Searching for the best lower bound from a fixed number of operators: 6 electrons in 4 orbitals of CuCl₄⁻ with its Cu–Cl5 bond stretched to 3.30 Å

CuCl₄⁻, tetrahedral at the metal, with its Cu–Cl5 bond stretched from 2.15 to 3.30 Å. Bond lengths in Å: Cu–Cl2, Cu–Cl3, Cu–Cl4 2.15. We keep 6 electrons in 4 localized RHF/def2-SVP orbitals, and freeze the other 92. Filled in the mean field: 1 = σ(Cu–Cl3), 2 = p(Cl5), 3 = p′(Cl5). Empty: 4 = d(Cu) + p(Cl2) + p(Cl3) + p(Cl4).

Let a_p and b_p remove an up and a down electron from orbital p, and E_pq = a_p†a_q + b_p†b_q. Then H = Σ h_pq E_pq + ½ Σ (pq|rs) (E_pq E_rs − δ_qr E_ps) is defined by these rounded integrals, with h_pq = h_qp and (pq|rs) = (qp|rs) = (rs|pq). Any others are set to zero. That can drop small repulsion integrals. With that and the rounding, this H is only a model of the active space. Energies are in millihartree.
h11 = −1567, h22 = −1804, h33 = −1771, h44 = −1314, h12 = 9, h13 = −19, h14 = 71, h23 = −6, h24 = 26, h34 = −111
(11|11) = 503, (11|22) = 140, (11|33) = 159, (11|44) = 383, (22|22) = 505, (22|33) = 426, (22|44) = 163, (33|33) = 455, (33|44) = 189, (44|44) = 409
(13|13) = 11, (14|14) = 124, (23|23) = 27, (24|24) = 4, (34|34) = 44
(11|12) = −2, (11|13) = 9, (11|14) = 3, (11|23) = −10, (11|24) = 16, (11|34) = −70, (22|13) = −4, (22|14) = −16, (22|23) = 13, (22|24) = −19, (22|34) = 74, (33|14) = −28, (33|23) = 11, (33|24) = −13, (33|34) = 73, (44|12) = −8, (44|13) = 35, (44|14) = −97, (44|23) = −11, (44|24) = 15, (44|34) = −71
(12|13) = −3, (12|14) = 10, (12|34) = 3, (13|14) = −36, (13|23) = −2, (13|24) = 3, (13|34) = −12, (14|23) = 4, (14|24) = −5, (14|34) = 27, (23|24) = 6, (23|34) = 5, (24|34) = −9

E₀ is the lowest energy of this finite-basis H for 6 electrons with total spin 0. ⟨H⟩ is linear in the moments γ_pq = ⟨E_pq⟩ and Γ(pq|rs) = ⟨E_pq E_rs⟩ − δ_qr γ_ps, the spin-free one- and two-electron reduced density matrices (RDMs). As H is real, we can take the state to be real, with γ_pq = γ_qp and Γ(pq|rs) = Γ(rs|pq) = Γ(qp|sr). Minimizing ⟨H⟩ over all values of the moments that meet a chosen set of necessary conditions is a semidefinite program, and gives a lower bound (the variational 2-RDM method, or bootstrap).

Our operators are the excitations E_pq, the triplet excitations M_pq = √6 b_p†a_q, the singlet pairs S_pq = b_q a_p + b_p a_q, the triplet pairs T_pq = √6 a_q a_p, the hole pairs S† and T†, and c_p = √2 a_p and c†. The square roots only clear fractions. Averaging a state over all directions of its spin leaves γ and Γ unchanged, so we always do so, for trial states too. Then γ and Γ determine the averages of our operators' products. Normal ordering gives
⟨E_pq†E_rs⟩ = δ_pr γ_qs + Γ(qp|rs)
⟨M_pq†M_rs⟩ = 3δ_pr γ_qs − Γ(qp|rs) − 2Γ(qs|rp)
⟨S_pq†S_rs⟩ = Γ(pr|qs) + Γ(ps|qr)
For holes, add 2δ_pq w_rs + 2δ_rs w_pq − δ_ps w_rq − δ_rq w_ps to each Γ(pq|rs), where w = δ − γ.

The N-representability conditions that we impose are:
- Sum rules, two for the number of electrons and one for the total spin: Σ γ_pp = 6, Σ_r Γ(pq|rr) = 5γ_pq and Σ_r Γ(pr|rq) = −γ_pq.
- Box bounds: 0 ≤ γ_pp ≤ 2, 0 ≤ Γ(pp|qq) ≤ 4, and any other γ is within ±1 and Γ within ±2.
- ⟨A†A⟩ ≥ 0 for each single operator A above.
- The square O†O has ⟨O†O⟩ ≥ 0 for every real combination O of the operators in a chosen basis, so that their moment matrix ⟨A†B⟩ is positive semidefinite. It has a block for each type of operator, and the constant 1 counts as type E. Complete blocks give the P (S, T), Q (S†, T†) and G (E, M) conditions. With only two holes, Q alone would already be exact.

This H is small enough to diagonalize, so we do that first. To make a trial state, we take the main kets of the exact lowest state, and optimize and round their amplitudes. This trial state, which we don't normalize, gives an upper bound. In its kets, pq creates the singlet pair a_p†b_q† + a_q†b_p†, and pp creates a_p†b_p†.
ψ = 50|11 24 33⟩ + 38|11 22 33⟩ − 26|11 22 34⟩ − 17|11 22 44⟩ − 17|12 33 44⟩ − 16|11 23 44⟩ + 10|13 22 44⟩ − 6|11 33 44⟩ + 6|14 22 33⟩
Its energy is U ≈ −6049.078. The orbitals hold 1.91, 1.35, 1.72 and 1.02 electrons. By the gap we mean U minus the lower bound, and by a gain or loss a rise or fall of the lower bound. We also solve with complete blocks beforehand, and use that bound and E₀ to judge our progress and decide when to stop.

We start with the operators that act only within orbitals {1, 4}:
Block E: 1, E11, E14, E41, E44
Block M: M11, M14, M41, M44
Block S: S11, S14, S44
Block S†: S11†, S14†, S44†
Block T: T14
Block T†: T14†
Block c: c1, c4
Block c†: c1†, c4†
The bound is then −9018.

We may add 12 operators, and want the smallest gap. We first choose them greedily. At each step we look for single operators or small groups that would rule out the current minimizer, and shortlist them, mainly by cheap estimates that use ψ. We try each candidate by solving again, and keep the one that raises the bound most per operator. Those that we show or work through are picked afterwards: the winner, and a sample that favours large gains and violations. Choices are made before rounding, and ties or very near ties are broken arbitrarily. Gains, losses and computed bounds follow from the rounded gaps, so a very small gain or loss shows as zero. Moments, matrix entries, weights and other diagnostics are each rounded from unrounded values, so they can disagree in the last digits, or show as zero when small. Numbers are computed in floating point unless they are called proved. Proved bounds are rounded outwards, and the windows between them come from the printed numbers. By the minimizer we mean the optimal moments, taken near their analytic centre if they aren't unique.

The dual solution is a certificate: it writes ⟨H⟩ as the bound plus nonnegative terms, such as weighted squares. A term's slack is its value in ψ, so the slacks add up to the gap and show where the bound, or ψ, falls short. In a tight certificate, an operator's square can therefore have a large weight only if the operator nearly annihilates ψ. A certificate's split into squares isn't unique, so squares that we quote in different places can come from different splits.

Step 1. The gap is 2969. We try 45 candidates, and show 10.
Slack in each block or other part of the certificate, leaving out any that rounds to zero: box bounds 2900, single operators 54, E 3, M 1, S 9, S† 2.
Terms with most slack, taking at most one from each block: 178(2 − Γ(11|34)) has 340; 139(2 + Γ(33|34)) has 271; 149(2 − Γ(34|44)) has 261.
(a) The minimizer has Γ(14|43) = −2 (0.03 in ψ; coefficient 54 in ⟨H⟩, counting every term with this moment) and Γ(13|44) = −2 (−0.15 in ψ; coefficient 70 in ⟨H⟩). For A = S14† and B = S34†,
⟨A†A⟩ = 2 − γ11 − γ44 + Γ(11|44) + Γ(14|41) = 0
⟨A†B⟩ = −γ13 + Γ(13|44) + Γ(14|43) = −4, ⟨B†B⟩ = 2 − γ33 − γ44 + Γ(33|44) + Γ(34|43) = 0
So O = A + B has ⟨O†O⟩ = −8.0, against 0.17 in ψ.
Adding S34† would constrain Γ(34|44), Γ(13|14), Γ(13|44) and Γ(14|43), whose box-bound terms have slack 261 + 144 + 113 + 99 = 617. It gains 725.
(b) The minimizer has Γ(14|43) = −2 (0.03 in ψ; coefficient 54 in ⟨H⟩), γ44 = 0.09 (1.02 in ψ), Γ(14|41) = 0 and Γ(34|43) = −0.09. For O = E14 + E34,
⟨O†O⟩ = [γ44 + Γ(14|41)] + [γ44 + Γ(34|43)] + 2Γ(14|43) = 0.09 + 0.00 − 4.00 = −3.91, against 0.57 in ψ.
Adding E34 would constrain Γ(11|34), Γ(34|44), Γ(14|34) and Γ(14|43), whose box-bound terms have slack 340 + 261 + 104 + 99 = 804. It gains 1138.
Gains from other candidates: E13 → 470; E31 and E34 → 1496; M22 → 71; M31 → 642; M34 → 930; S33 → 149; S34 → 707; S23† → 72.
We keep E34.

Step 2. The gap is 1831. We try 47 candidates, and show 11.
Slack by part: box bounds 1689, single operators 71, E 54, M 15, S† 2.
(a) The minimizer has Γ(12|31) = 2 (−0.42 in ψ; coefficient −6 in ⟨H⟩), γ11 = 1.97, γ33 = 1.11, Γ(11|11) = 1.96, Γ(11|23) = 2, Γ(22|33) = 2.21 and Γ(23|32) = −1.11. For O = M11 + M23,
⟨O†O⟩ = [3γ11 − 3Γ(11|11)] + [3γ33 − 2Γ(22|33) − Γ(23|32)] − 2[Γ(11|23) + 2Γ(12|31)] = 0.03 + 0.02 − 12.00 = −11.95, against 2.3 in ψ.
Adding M23 would constrain Γ(24|43), Γ(23|44), Γ(11|23), Γ(12|31) and 4 more, whose box-bound terms have slack 61 + 38 + 29 + 26 + 59 = 213. It gains 205.
(b) The minimizer has Γ(13|41) = 2 (−0.03 in ψ; coefficient −72 in ⟨H⟩), γ34 = 0.52, γ44 = 0.93, Γ(13|31) = −1.07 and Γ(14|41) = −0.89. For O = E13 − E14,
⟨O†O⟩ = [γ33 + Γ(13|31)] + [γ44 + Γ(14|41)] − 2[γ34 + Γ(13|41)] = 0.04 + 0.04 − 5.04 = −4.96, against 0.18 in ψ.
Adding E13 would constrain Γ(13|14), Γ(13|44), Γ(13|43), Γ(13|41) and Γ(11|13), whose box-bound terms have slack 144 + 115 + 47 + 26 + 20 = 352. It gains 456.
Gains from other candidates: E42 → 266; M24 → 184; M34 → 369; S13 → 124; S22 → 5; S34 → 236; S13†, S24† and S34† → 768; S34† → 246; c2† → 15.
We keep E13, which moves an electron from p′(Cl5) to σ(Cu–Cl3). The new certificate has E13 in the square of E13 + 0.32 E44 − 0.29 E14 − 0.42 + …, with weight 120, and its cross terms with E13 supply −70 of the coefficient −72 of Γ(13|41) in ⟨H⟩.

In tables, O combines the new operators, and perhaps some already in the basis, so that its square has a negative average at the minimizer.

Step 3. The gap is 1375. We try 48 candidates, and show 8.
Terms with most slack: 154(1 − γ34) has 148; 39(2 + Γ(11|24)) has 99.
The off-diagonal moments that lower the minimizer's energy most, relative to ψ, are Γ(11|34) = 1.99 (0.09 in ψ; coefficient −140 in ⟨H⟩), γ34 = 1 (0.04 in ψ; coefficient −222 in ⟨H⟩) and Γ(34|44) = 1.57 (0.25 in ψ; coefficient −142 in ⟨H⟩).
The minimizer has Γ(12|44) = 2 (0.05 in ψ; coefficient −16 in ⟨H⟩) and Γ(14|42) = 2 (0.07 in ψ; coefficient −10 in ⟨H⟩). For A = S14† and B = S24†,
⟨A†A⟩ = 2 − γ11 − γ44 + Γ(11|44) + Γ(14|41) = 0
⟨A†B⟩ = −γ12 + Γ(12|44) + Γ(14|42) = 4.67, ⟨B†B⟩ = 2 − γ22 − γ44 + Γ(22|44) + Γ(24|42) = 0
So O = A − B has ⟨O†O⟩ = −9.3, against 0.82 in ψ.
Adding S24† would constrain Γ(24|44), Γ(12|14), Γ(12|44) and Γ(14|42), whose box-bound terms have slack 42 + 40 + 24 + 19 = 125. It gains 149.
Other candidates:
add | O | ⟨O†O⟩ | in ψ | gain
E24 | E14 − E24 | −4.0 | 1.1 | 328
E31 | E13 + 0.8 E31 | −2.4 | 0.30 | 65
E43 | E43 − 0.9 E44 + 0.8 E34 | −6.1 | 1.4 | 320
M23 | M11 + M23 | −12 | 2.3 | 205
M24 | M11 − M24 | −12 | 0.5 | 183
M42 | M42 + 0.8 M41 − 0.7 M11 | −17 | 3.9 | 158
S24 | S24 − 0.7 S14 + 0.7 S44 | −9.0 | 1.2 | 107
We keep E24.

Step 4. The gap is 1047. We try 48 candidates, and show 8.
The minimizer has Γ(23|24) = −2 (−0.03 in ψ; coefficient 12 in ⟨H⟩) and Γ(12|31) = 2 (−0.42 in ψ; coefficient −6 in ⟨H⟩). For A = M11, B = M24 and C = M32,
⟨A†A⟩ = 3γ11 − 3Γ(11|11) = 0.08
⟨A†B⟩ = −Γ(11|24) − 2Γ(12|41) = 4.08, ⟨B†B⟩ = 3γ44 − 2Γ(22|44) − Γ(24|42) = 0
⟨A†C⟩ = −Γ(11|23) − 2Γ(12|31) = −6, ⟨B†C⟩ = −3Γ(23|24) = 6, ⟨C†C⟩ = 3γ22 − 2Γ(22|33) − Γ(23|32) = 3.41
So O = A − B + 0.9C has ⟨O†O⟩ = −27, against 1.1 in ψ.
Adding M24 and M32 would constrain Γ(12|31), Γ(23|44), Γ(11|23), Γ(12|44) and 6 more, whose box-bound terms have slack 54 + 41 + 32 + 24 + 99 = 250. They gain 164, and separately they gain 45 and 94.
Other candidates:
add | O | ⟨O†O⟩ | in ψ | gain
E12 | E12 − E13 | −4.6 | 0.33 | 172
E21 | E21 + E24 | −4.0 | 1.5 | 171
E23, E32 | E14 + E23 + 0.8 E32 | −10 | 1.4 | 294
E43 | E43 − 0.9 E44 + 0.8 E34 | −6.1 | 1.4 | 354
M21 | M14 − M21 | −12 | 2.0 | 80
M32 | M32 + 0.9 M11 − 0.9 M14 | −18 | 1.8 | 94
S33 | S33 + 0.9 S44 | −6.2 | 3.1 | 96
We keep E43. The new certificate has E43 in the square of E44 + 0.97 E11 − 0.25 E43 − 2.39 + …, with weight 227, and its cross terms with E43 supply −110 of the coefficient −140 of Γ(11|34) in ⟨H⟩.

Step 5. The gap is 693. We try 45 candidates.
Terms with most slack: 27(2 + Γ(23|23)) has 55; 22(2 − Γ(12|31)) has 54; 19(2 + Γ(24|33)) has 49.
Off the diagonal, the energy is lowered most by Γ(22|34) = −1.81 (−0.09 in ψ; coefficient 148 in ⟨H⟩), Γ(14|33) = 2 (0.51 in ψ; coefficient −56 in ⟨H⟩), Γ(22|24) = 2 (0.33 in ψ; coefficient −38 in ⟨H⟩) and Γ(22|23) = −2 (0.37 in ψ; coefficient 26 in ⟨H⟩).
As a check, we then solve for each operator not yet in block E, with these gains: E12 → 182; E21 → 135; E22 → 109; E23 → 221; E31 → 47; E32 → 217; E33 → 109; E42 → 20.
And for each not yet in block M: M12 → 70; M13 → 5; M21 → 55; M22 → 31; M23 → 111; M24 → 46; M31 → 10; M32 → 104; M33 → 31; M34 → 10; M42 → 24; M43 → 0.
And for each not yet in block S: S12 → 13; S13 → 0; S22 → 6; S23 → 17; S24 → 48; S33 → 7; S34 → 7.
And for each not yet in block S†: S12† → 24; S13† → 1; S22† → 8; S23† → 24; S24† → 73; S33† → 23; S34† → 17.
And for each not yet in block T: T12 → 0; T13 → 0; T23 → 0; T24 → 3; T34 → 0.
And for each not yet in block T†: T12† → 20; T13† → 1; T23† → 13; T24† → 22; T34† → 2.
The best of these is also the best of our candidates. We keep E23, which moves an electron from p′(Cl5) to p(Cl5).

Steps 6 to 12, showing only what we keep:
step | gap | add | O | ⟨O†O⟩ | in ψ | gain
6 | 472 | E12 | E12 + E14 | −4.2 | 0.20 | 140
7 | 332 | E32 | E32 + 0.8 E23 + 0.7 E24 | −5.8 | 1.2 | 105
8 | 226.8 | E22 | E22 + 0.9 E23 + 0.9 E32 − 0.6 E11 | −5.9 | 1.6 | 71.3
9 | 155.5 | E31 | E12 − 0.9 E31 | −3.2 | 0.39 | 59.2
10 | 96.3 | E42 | E24 + 0.9 E42 + 0.7 E44 | −3.3 | 3.0 | 23.0
11 | 73.3 | M34 | M34 + 0.6 M44 | −0.83 | 0.24 | 6.1
12 | 67.2 | S34† | S11† − 0.4 S34† + 0.3 S44† | −0.13 | <0.001 | 3.9

With 12 operators added, the bound is −6112.4 and the gap is 63.3.

Later choices can make earlier ones redundant, so we next try swaps. We take out each of the added operators in turn, try up to 20 likely others in its place, and list the best of them. For up to seven rounds we make the best swap, unless it gains very little. After the first round, a table may show only the best swap and a random sample of the others.

Swap 1. The gap is 63.3.
Terms with most slack: the square of E11 + 0.9 E44 − 0.42 E14 − 2.22 + … with weight 105 has 35.
Off the diagonal, the energy is lowered most by Γ(11|34) = 0.50 (0.09 in ψ; coefficient −140 in ⟨H⟩), γ34 = 0.23 (0.04 in ψ; coefficient −222 in ⟨H⟩) and Γ(11|24) = −0.29 (0.52 in ψ; coefficient 32 in ⟨H⟩).
take out | gap without it | put in | gap then
E12 | 192.7 | E21 | 70.2
E13 | 96.9 | S33† | 66.5
E22 | 126.1 | E33 | 63.3
E23 | 118.8 | S33† | 111.4
E24 | 106.9 | S24† | 85.3
E31 | 97.1 | S33† | 69.0
E32 | 126.3 | S22† | 112.9
E34 | 223.0 | S33† | 133.6
E42 | 92.4 | S22† | 78.0
E43 | 233.9 | S33† | 131.0
M34 | 69.3 | S33† | 63.2
S34† | 67.2 | S24† | 63.5
These swaps would gain very little, if anything, so we stop.

A greedy search favours the blocks that it has already opened. So for each block that lacks more than 4 operators at the start, we also try filling it first, and using the others only once it stops gaining. In both stages we undo any last steps that gain little per operator. These are the operators picked, with the gap after each:
Block E first: E34 → 1831; E13 → 1375; E24 → 1047; E43 → 693; E23 → 472; E12 → 332; E32 → 226.8; E22 → 155.5; E31 → 96.3; E42 → 73.3; E21 → 70.0; M34 → 64.0.
Block M first: M34 → 2039; M13 → 1562; M24 → 1274; M31 → 1054; M21 → 793; M43 → 649; M23 → 518; M22 → 292.7; M32 → 198.4; M42 → 169.7; E34 → 102.9; E43 → 78.9.
Block S first: S34 → 2262; S13 → 1768; S24 → 1513; S12 → 1270; S33 → 1122; S22 → 1017; S23 → 933; E34 → 418; E24 → 317; E31 → 254.2; E23 → 216.5; E43 → 176.5.
Block S† first: S34† → 2244; S13† → 1640; S24† → 1348; S12† and S33† → 950; S23† → 734; S22† → 590; T13† → 187.2; T12† → 71.9; T23† → 7.81; E32 → 0.804; T24† → 0.285.
Block T first: we find no operator or small group in it that is worth adding.
Block T† first: we find no operator or small group in it that is worth adding.
We also try a beam search, with a tighter shortlist. It extends each basis by only its most promising candidates, and keeps the best four such bases of each size, counting those with equal gaps as one. It picks these, with the gap after each: E34 → 1831; E13 → 1375; E24 → 1047; E43 → 693; E32 → 476; E12 → 312; E22 → 223.1; E23 → 155.5; E31 → 96.3; E42 → 73.3; S33† and S34† → 63.2.

We can also work downwards, by completing blocks and then repeatedly dropping the new operators that the certificate needs least, until few enough are left:
blocks completed | new operators | gap with them all | left after pruning | gap
all | 52 | 0.207 | M21, M22, M23, M24, M31, M32, M34, M43, S12†, S13†, S23†, S33† | 128.1

The best choice that we kept is E32, S12†, S13†, S22†, S23†, S24†, S33†, S34†, T12†, T13†, T23† and T24†, with a gap of 0.285 against the greedy 63.3. It has 2 operators in common with the greedy choice.

Completing every block, which gives all of P, Q and G, would leave a gap of 0.207. Adding the T1 and T2 conditions as well, ⟨O†O + OO†⟩ ≥ 0 for every cubic O, would leave 0.207.

The sum-of-squares certificate for the conditions that we chose, rounded to rational numbers and verified in exact arithmetic, proves E₀ ≥ −6049.364. These are some of its main squares:
weight | operator | slack
301 | S23† + 0.25 S24† − 0.05 S12† + 0.04 S22† + … | 0.008
185 | S14† + 0.27 S11† + 0.1 S34† − 0.09 S13† + … | 0.019
169 | S22† − 0.11 S24† + 0.04 S33† + … | 0.0001
145 | S33† + 0.5 S34† − 0.09 S13† + 0.08 S44† + … | 0.002
137 | S13† + 0.27 S34† + 0.11 S44† + … | <0.0001
135 | S12† + 0.33 S24† + … | 0.0003
To see why S23† and S24† go together, note that S23†|11 23 44⟩ = S24†|11 24 33⟩. These kets have amplitudes −16 and 50 in ψ, so they cancel in S23† + 0.32 S24†. Its square averages to 0 in ψ, against 0.11 for S23† alone.
Note that S14†|14 22 33⟩ = S34†|11 22 34⟩. These kets have amplitudes 6 and −26 in ψ, so they cancel in S14† + 0.23 S34†. Its square averages to less than 0.00001 in ψ, against 0.015 for S14† alone.
Note that S22†|11 33 44⟩ = −S24†|11 24 33⟩. These kets have amplitudes −6 and 50 in ψ, so they cancel in S22† − 0.12 S24†. Its square averages to 0 in ψ, against 0.015 for S22† alone.

With the trial state, we have proved −6049.364 ≤ E₀ ≤ −6049.078, a window of 0.286. Our earlier diagonalization gave E₀ ≈ −6049.285, so the lower bound is off by 0.079 and the upper by 0.207.